Ising model on the rectangular lattice, with J₁, J₂, J₅ and Y

The infinite rectangular lattice consists of the integer points (x, y), with metric R² = x² + 2y². Each site has a spin σ = ±1, and H = Σ J σᵢσⱼ + Σ Y σᵢσⱼσₖσₗ, counting each pair once, with couplings labelled by symmetry class. Y acts on every image of the 4-site cluster (0,0), (1,0), (2,0), (0,1) (4 per site).

class | R² | example | pairs per site
1 | 1 | (0,0) to (1,0) | 1
2 | 2 | (0,0) to (0,1) | 1
5 | 6 | (0,0) to (2,1) | 2

Bound the ground-state energy per site, E₀, for (J₁, J₂, J₅, Y) = (3, −2, 2, 1), (−3, 3, −2, 1), (−3, −2, 1, 1) and (6, −1, −1, −1).

With spatial averages C = ⟨σᵢσⱼ⟩ and U = ⟨σᵢσⱼσₖσₗ⟩, the energy per site is E = J₁C₁ + J₂C₂ + 2J₅C₅ + 4YU. An inequality that holds in every state of a small cluster can be averaged over all the cluster's symmetry images. That makes it a linear constraint on these moments in any configuration, periodic or not. Below, a, b, c, … are the values on a cluster's sites, in order, and brackets give the classes of their pairs. Each step adds a constraint that the last optimum violates, and minimizes E again. The steps were picked from a wider search, with the final certificate known.

For (3, −2, 2, 1), E = 3C₁ − 2C₂ + 4C₅ + 4U. Term by term, E ≥ −13 at the moments (C₁, C₂, C₅, U) = (−1, 1, −1, −1).
On the parallelogram a (0,1), b (0,0), c (−1,0), d (1,1) [bc, da in class 1; ab in 2; cd in 5], one of a = b, b ≠ c, c ≠ d, d ≠ a must fail. Their failure rates obey (1 − C₂)/2 + 2(1 + C₁)/2 + (1 + C₅)/2 ≥ 1, or L₁ = 2 + 2C₁ − C₂ + C₅ ≥ 0. It was −2 at the last optimum; now linear programming gives E ≥ −10 at (0, 1, −1, −1).
On the 4-site cluster a (0,0), b (1,0), c (2,0), d (0,1), add these lines, whose means follow the arrows:
  ab → C₁
  cd → C₅
  abcd → U
Over 2⁴ states the least sum is −1, so L₂ = 1 + C₁ + C₅ + U ≥ 0. It was −1; now E ≥ −7 at (1, 1, −1, −1).
On the sites of L₂, add:
  −bc → −C₁
  −ad → −C₂
  abcd → U
Over 2⁴ states the least sum is −1, so L₃ = 1 − C₁ − C₂ + U ≥ 0. It was −2; now E ≥ −6 at (0, 1, −1, 0).
The certificate is E + 6 = (7/2)L₂ + (1/2)L₃ + (3/2)(1 − C₂) + (1/2)(1 + C₅), in which no term is negative. From above, a search of periodic cells suggests σ = −1 only where x ≡ 0, 1 mod 4 (4-site cell). Per cell 2 of 4, 0 of 4 and 8 of 8 pairs are antiparallel, which matches the optimum, so E₀ = −6.
Relative to the ordering energy (a uniformly random configuration’s energy minus this one’s), 6, the gap went 117%, 67%, 17%, 0, and dropping one constraint reopens it to 61% (L₂) or 17% (L₃). For general couplings the multipliers are (J₁ + 4Y)/2 on L₂, (4Y − J₁)/2 on L₃, (J₁ − 2J₂ − 4Y)/2 on (1 − C₂) and (4J₅ − J₁ − 4Y)/2 on (1 + C₅). Varying Y alone, the proof holds for 3/4 ≤ Y ≤ 5/4. Above 5/4 the structure is beaten by σ = −1 only where x ≡ 0 mod 2 (2-site cell), with moments (−1, 1, 1, −1).

For (−3, 3, −2, 1), E = −3C₁ + 3C₂ − 4C₅ + 4U. With L₁ to L₃, E ≥ −14 at (1, −1, 1, −1).
On the parallelogram a (0,0), b (−1,0), c (1,1), d (0,1) [ab, cd in 1; da in 2; bc in 5], one of a = b, b = c, c = d, d ≠ a must fail. Their failure rates obey 2(1 − C₁)/2 + (1 − C₅)/2 + (1 + C₂)/2 ≥ 1, or L₄ = 2 − 2C₁ + C₂ − C₅ ≥ 0. It was −2; now E ≥ −11 at (0, −1, 1, −1).
On the sites of L₂, add:
  −ab → −C₁
  −cd → −C₅
  abcd → U
Over 2⁴ states the least sum is −1, so L₅ = 1 − C₁ − C₅ + U ≥ 0. It was −1; now E ≥ −8 at (−1, −1, 1, −1).
On the sites of L₂, add:
  bc → C₁
  ad → C₂
  abcd → U
Over 2⁴ states the least sum is −1, so L₆ = 1 + C₁ + C₂ + U ≥ 0. It was −2; now E ≥ −7 at (0, −1, 1, 0).
The certificate is E + 7 = (7/2)L₅ + (1/2)L₆ + (5/2)(1 + C₂) + (1/2)(1 − C₅). Take σ = −1 only where x + 2y ≡ 0, 1 mod 4 (4-site cell). Per cell 2 of 4, 4 of 4 and 0 of 8 pairs are antiparallel, which matches the optimum, so E₀ = −7.
Relative to the ordering energy, 7, the gap went 100%, 57%, 14%, 0, and dropping one constraint reopens it to 43% (L₅) or 14% (L₆). The simpler choice of σ = −1 only where y ≡ 0 mod 2 (2-site cell) has moments (1, −1, −1, −1), so the certificate's nonzero term is 1 − C₅ = 2, and it lies (1/2)·2 = 1 above the lower bound.

For (−3, −2, 1, 1), E = −3C₁ − 2C₂ + 2C₅ + 4U. With L₁ to L₆, E ≥ −7 at (1, −1, −1, −1).
The certificate is E + 7 = 2L₃ + (1 − C₁) + 2(1 + C₅) + 2(1 + U). Take σ = −1 only where y ≡ 0 mod 2 (2-site cell). Per cell 0 of 2, 2 of 2 and 4 of 4 pairs are antiparallel, which matches the optimum, so E₀ = −7.
Relative to the ordering energy, 7, dropping one constraint reopens the gap to 57% (L₃). As C₂ = −1 − L₃ + (1 − C₁) + (1 + U), and C₂ ≥ −1 always, any configuration within ε of E₀ has −1 ≤ C₂ ≤ −1 + ε.

For (6, −1, −1, −1), E = 6C₁ − C₂ − 2C₅ − 4U. With L₁ to L₆, E ≥ −13 at (−1, 1, 1, 1).
On the sites of L₂, add:
  ab → C₁
  −cd → −C₅
  −abcd → −U
Over 2⁴ states the least sum is −1, so L₇ = 1 + C₁ − C₅ − U ≥ 0. It was −2; now E ≥ −7 at (−1, −1, −1, 1).
The certificate is E + 7 = L₁ + 3L₇ + (1 + C₁) + (1 − U). Take σ = −1 only where x + y ≡ 0 mod 2 (2-site cell). Per cell 2 of 2, 2 of 2 and 4 of 4 pairs are antiparallel, which matches the optimum, so E₀ = −7.
Relative to the ordering energy, 7, the gap went 86%, 0, and dropping one constraint reopens it to 29% (L₁) or 86% (L₇). For general couplings the multipliers are −J₂ on L₁, −J₂ − 2J₅ on L₇, J₁ + 3J₂ + 2J₅ on (1 + C₁) and J₂ + 2J₅ − 4Y on (1 − U). Varying Y alone, the proof holds for Y ≤ −3/4. Above −3/4 the structure is beaten by σ = −1 only where x ≡ 0 mod 2 (2-site cell), with moments (−1, 1, 1, −1).

The searches whose results were kept took 0.08 s, with candidate clusters and inequalities already listed.